Testing a trial state with one node for a well between two plateaus

(a) A particle on the line has H = −d²/dx² + V with V = 12 tanh⁴x − (1/2) tanh x (ħ²/2m = 1). E₀ < E₁ < … are its levels. Put t = tanh x ∈ (−1, 1), so that t′ = 1 − t² and V = 12t⁴ − t/2, which tends to 25/2 on the left and 23/2 on the right. The state ψ = (t − 1/3)φ with φ = sech²x has as many nodes as the eigenfunction of E₁, and mean energy C. Prove or refute the claim E₁ ≤ C.
(b) A particle on the line has H = −d²/dx² + V with V = 36 tanh⁴x − (1/2) tanh x (ħ²/2m = 1). Put t = tanh x ∈ (−1, 1), so that t′ = 1 − t² and V = 36t⁴ − t/2, which tends to 73/2 on the left and 71/2 on the right. The state ψ = (t − 1/4)φ with φ = sech⁴x has as many nodes as the eigenfunction of E₁, and mean energy C. The rest is as in (a).
(c) A particle on the line has H = −d²/dx² + V with V = 60 tanh⁴x − (1/2) tanh x (ħ²/2m = 1). Put t = tanh x ∈ (−1, 1), so that t′ = 1 − t² and V = 60t⁴ − t/2, which tends to 121/2 on the left and 119/2 on the right. The state ψ = (t − 1/5)φ with φ = sech⁵x has as many nodes as the eigenfunction of E₁, and mean energy C. The rest is as in (a).

Bounds are rounded outwards (lower ones down, upper ones up), and C is rounded towards E₁. Gaps and percentages come from the rounded numbers as printed.

(a) The variational principle covers the trial state only if it is orthogonal to the exact lowest state. Here ψ′/φ = −3t² + 2t/3 + 1. Averaging over the normalized φ², (n + 4)⟨tⁿ⁺¹⟩ = n⟨tⁿ⁻¹⟩, so ⟨t⟩ = 0, ⟨t²⟩ = 1/5, ⟨t³⟩ = 0, ⟨t⁴⟩ = 3/35, ⟨t⁵⟩ = 0 and ⟨t⁶⟩ = 1/21. Then
  norm = ⟨t² − 2t/3 + 1/9⟩ = 1/5 + 1/9 = 14/45
  kinetic = ⟨9t⁴ − 4t³ − 50t²/9 + 4t/3 + 1⟩ = 27/35 − 10/9 + 1 = 208/315
  potential = ⟨12t⁶ − 8t⁵ + 4t⁴/3 − t³/2 + t²/3 − t/18⟩ = 4/7 + 4/35 + 1/15 = 79/105
so C = (208/315 + 79/105)/(14/45) = 445/98 < 4.55.

The Rosen–Morse potential V₀ = 12t² − t/2 has levels eₙ = 12 − (3 − n)² − (1/16)/(3 − n)² while 3 − n > 1/2, and a continuum from 23/2. Since
  V − V₀ + 3 = 12t⁴ − 12t² + 3 = 12(t² − 1/2)² ≥ 0
min–max gives E₁ ≥ 511/64 − 3 = 319/64. That exceeds C, so the claim is false.

A second Ritz value is always an upper bound. Take φ = sech²x and the orthogonal χ = tφ. Matrix elements are taken as (g, Hh) = ∫(g′h′ + Vgh). Averaging over the normalized φ², (n + 4)⟨tⁿ⁺¹⟩ = n⟨tⁿ⁻¹⟩, so ⟨t⟩ = 0, ⟨t²⟩ = 1/5, ⟨t³⟩ = 0, ⟨t⁴⟩ = 3/35, ⟨t⁵⟩ = 0 and ⟨t⁶⟩ = 1/21. Then
  (φ, Hφ) = ⟨12t⁴ + 4t² − t/2⟩ = 36/35 + 4/5 = 64/35
  (φ, Hχ) = ⟨12t⁵ + 6t³ − t²/2 − 2t⟩ = −1/10
  (χ, Hχ) = ⟨12t⁶ + 9t⁴ − t³/2 − 6t² + 1⟩ = 4/7 + 27/35 − 6/5 + 1 = 8/7
  ‖χ‖² = ⟨t²⟩ = 1/5
The Ritz values solve (E − 64/35)(E − 40/7) = 1/20, so E₀ ≤ 132/35 − √((68/35)² + 1/20) < 1.82 and E₁ ≤ 132/35 + √((68/35)² + 1/20) < 5.73.

So 4.98 ≤ E₁ ≤ 5.73, a gap of 19% of the spacing E₁ − E₀ (3.92). Numerically (uncertified) E₁ ≈ 5.676. On the same scale the lower bound misses it by 18%, and the upper by 1.4%.

(b) Here ψ′/φ = −5t² + t + 1. Averaging over the normalized φ², (n + 8)⟨tⁿ⁺¹⟩ = n⟨tⁿ⁻¹⟩, so ⟨t⟩ = 0, ⟨t²⟩ = 1/9, ⟨t³⟩ = 0, ⟨t⁴⟩ = 1/33, ⟨t⁵⟩ = 0 and ⟨t⁶⟩ = 5/429. Then
  norm = ⟨t² − t/2 + 1/16⟩ = 1/9 + 1/16 = 25/144
  kinetic = ⟨25t⁴ − 10t³ − 9t² + 2t + 1⟩ = 25/33 − 1 + 1 = 25/33
  potential = ⟨36t⁶ − 18t⁵ + 9t⁴/4 − t³/2 + t²/4 − t/32⟩ = 60/143 + 3/44 + 1/36 = 1327/2574
so C = (25/33 + 1327/2574)/(25/144) = 26216/3575 < 7.34.

The Rosen–Morse potential V₀ = 99t²/4 − 9t/20 has levels eₙ = 99/4 − (9/2 − n)² − (81/1600)/(9/2 − n)² while 9/2 − n > 3√10/20, and a continuum from 243/10. Since
  V − V₀ + 177/40 = 36t⁴ − 99t²/4 − t/20 + 177/40 = 36(t² − 7/20)² + (9/20)(t − 1/18)² + 49/3600 ≥ 0
min–max gives E₁ ≥ 244919/19600 − 177/40 = 158189/19600. That exceeds C, so the claim is false.

Take φ = sech⁴x and the orthogonal χ = tφ. Averaging over the normalized φ², (n + 8)⟨tⁿ⁺¹⟩ = n⟨tⁿ⁻¹⟩, so ⟨t⟩ = 0, ⟨t²⟩ = 1/9, ⟨t³⟩ = 0, ⟨t⁴⟩ = 1/33, ⟨t⁵⟩ = 0 and ⟨t⁶⟩ = 5/429. Then
  (φ, Hφ) = ⟨36t⁴ + 16t² − t/2⟩ = 12/11 + 16/9 = 284/99
  (φ, Hχ) = ⟨36t⁵ + 20t³ − t²/2 − 4t⟩ = −1/18
  (χ, Hχ) = ⟨36t⁶ + 25t⁴ − t³/2 − 10t² + 1⟩ = 60/143 + 25/33 − 10/9 + 1 = 1372/1287
  ‖χ‖² = ⟨t²⟩ = 1/9
The Ritz values solve (E − 284/99)(E − 1372/143) = 1/36, so E₀ ≤ 8020/1287 − √((4328/1287)² + 1/36) < 2.87 and E₁ ≤ 8020/1287 + √((4328/1287)² + 1/36) < 9.60.

So 8.07 ≤ E₁ ≤ 9.60, a gap of 23% of the spacing E₁ − E₀ (6.66). Numerically (uncertified) E₁ ≈ 9.487. On the same scale the lower bound misses it by 21%, and the upper by 1.7%.

(c) Here ψ′/φ = −6t² + t + 1. Averaging over the normalized φ², (n + 10)⟨tⁿ⁺¹⟩ = n⟨tⁿ⁻¹⟩, so ⟨t⟩ = 0, ⟨t²⟩ = 1/11, ⟨t³⟩ = 0, ⟨t⁴⟩ = 3/143, ⟨t⁵⟩ = 0 and ⟨t⁶⟩ = 1/143. Then
  norm = ⟨t² − 2t/5 + 1/25⟩ = 1/11 + 1/25 = 36/275
  kinetic = ⟨36t⁴ − 12t³ − 11t² + 2t + 1⟩ = 108/143 − 1 + 1 = 108/143
  potential = ⟨60t⁶ − 24t⁵ + 12t⁴/5 − t³/2 + t²/5 − t/50⟩ = 60/143 + 36/715 + 1/55 = 349/715
so C = (108/143 + 349/715)/(36/275) = 4445/468 < 9.50.

The Rosen–Morse potential V₀ = 30t² − t/2 has levels eₙ = 30 − (5 − n)² − (1/16)/(5 − n)² while 5 − n > 1/2, and a continuum from 59/2. Since
  V − V₀ + 15/4 = 60t⁴ − 30t² + 15/4 = 60(t² − 1/4)² ≥ 0
min–max gives E₁ ≥ 3583/256 − 15/4 = 2623/256. That exceeds C, so the claim is false.

Take φ = sech⁵x and the orthogonal χ = tφ. Averaging over the normalized φ², (n + 10)⟨tⁿ⁺¹⟩ = n⟨tⁿ⁻¹⟩, so ⟨t⟩ = 0, ⟨t²⟩ = 1/11, ⟨t³⟩ = 0, ⟨t⁴⟩ = 3/143, ⟨t⁵⟩ = 0 and ⟨t⁶⟩ = 1/143. Then
  (φ, Hφ) = ⟨60t⁴ + 25t² − t/2⟩ = 180/143 + 25/11 = 505/143
  (φ, Hχ) = ⟨60t⁵ + 30t³ − t²/2 − 5t⟩ = −1/22
  (χ, Hχ) = ⟨60t⁶ + 36t⁴ − t³/2 − 12t² + 1⟩ = 60/143 + 108/143 − 12/11 + 1 = 155/143
  ‖χ‖² = ⟨t²⟩ = 1/11
The Ritz values solve (E − 505/143)(E − 155/13) = 1/44, so E₀ ≤ 85/11 − √((600/143)² + 1/44) < 3.53 and E₁ ≤ 85/11 + √((600/143)² + 1/44) < 11.93.

So 10.24 ≤ E₁ ≤ 11.93, a gap of 20% of the spacing E₁ − E₀ (8.33). Numerically (uncertified) E₁ ≈ 11.803. On the same scale the lower bound misses it by 19%, and the upper by 1.5%.